Relaxation rate of a birth–death process with saturable gain

A count n = 0, 1, 2, … rises by one at rate b(n) = 0.25n(n − 1) + 4(n + 1)/(n + 5) (pairwise autocatalysis + saturable gain) and falls by one at rate d(n) = n + 0.5n(n − 1) (decay + pairwise competition). Bound the generator's gap Δ, with no cut-off on n.

Bounds are rounded outwards (lower ones down, upper ones up). Percentages come from the printed bounds.

For any observable f, the differences f(n+1) − f(n) decay under a tridiagonal matrix whose row n is −d(n), a(n) = b(n) + d(n+1), −b(n+1). Constants drop out, so its lowest level is Δ. A positive trial vector with successive ratios v(n) gives Chen's Barta-type bound Δ ≥ inf κ(n), κ = a(n) − d(n)/v(n−1) − b(n+1)v(n).
With v = 1, κ = (n³ + 13n² + 52n + 28)/[2(n + 5)(n + 6)], and runs 7/15, 47/42, 12/7, 41/18, 127/45, 3.35, …. Its least value is at n = 0, so Δ ≥ 7/15.

From π(n+1)/π(n) = b(n)/d(n+1), the equilibrium π runs 0.424, 0.339, 0.151, 0.056, 0.019, 0.0068, 0.0024, …, with median 1. Hardy's inequality gives Δ ≥ 1/(4B), where B is the largest product of a tail's probability and the resistance Σ1/(πb) between it and the median. From the unrounded π, the largest on each side are 1/b(0) = 5/4 for n = 0 and 0.236 × 2.21 for n ≥ 2. So Δ ≥ 1/(4 × 1.25) ≥ 0.200.

To force κ ≥ x, take p(n) = b(n+1)v(n) from the pivots p(n) = a(n) − x − b(n)d(n)/p(n−1):
n | b | d | a | p at x = 1.07, rounded down | at 1.08, up
0 | 0.8 | 0 | 1.8 | 0.73 | 0.72
1 | 4/3 | 1 | 13/3 | 1.43 | 1.41
2 | 31/14 | 3 | 115/14 | 2.49 | 2.43
3 | 3.5 | 6 | 13.5 | 3.99 | 3.78
4 | 47/9 | 10 | 182/9 | 6.06 | 5.33
5 | 7.4 | 15 | 28.4 | 9.01 | 6.5
6 | 221/22 | 21 | 837/22 | 13.5 | 4.52
7 | 79/6 | 28 | 295/6 | – | −33.4
As p(6) ≥ b(7), continue with v = 1. Then κ(7 + j) − 1.07 ≥ (50j³ + 1593j² + 16375j + 51908)/[100(j + 12)(j + 13)] ≥ 0, so Δ ≥ 1.07. The pivot −33.4 shows that a finite block has a level at or below 1.08, so Δ ≤ 1.08.

The same two tests, with x optimized:
pivots kept | tail v | Δ ≥ | Δ ≤ | width over the best upper bound | seconds
2 | 1 | 0.793 | 1.36 | 53% | 0.07
4 | 1 | 1.035 | 1.126 | 8.5% | 0.06
6 | 1 | 1.0699 | 1.0837 | 1.3% | 0.06
8 | 1 | 1.07399 | 1.0762 | 0.21% | 0.07
10 | 1 | 1.07451 | 1.07487 | 0.034% | 0.07
12 | 1 | 1.07458 | 1.07465 | 0.0065% | 0.07
14 | 1 | 1.07459 | 1.07461 | 0.0019% | 0.09

So 1.07459 ≤ Δ ≤ 1.07461, a width of 0.0019% of the upper bound. Hardy reaches 19% of that bound, and v = 1 reaches 43%. The test function n has ⟨b⟩/Var n ≈ 1.52/1.20, about 1.18 times that bound (uncertified).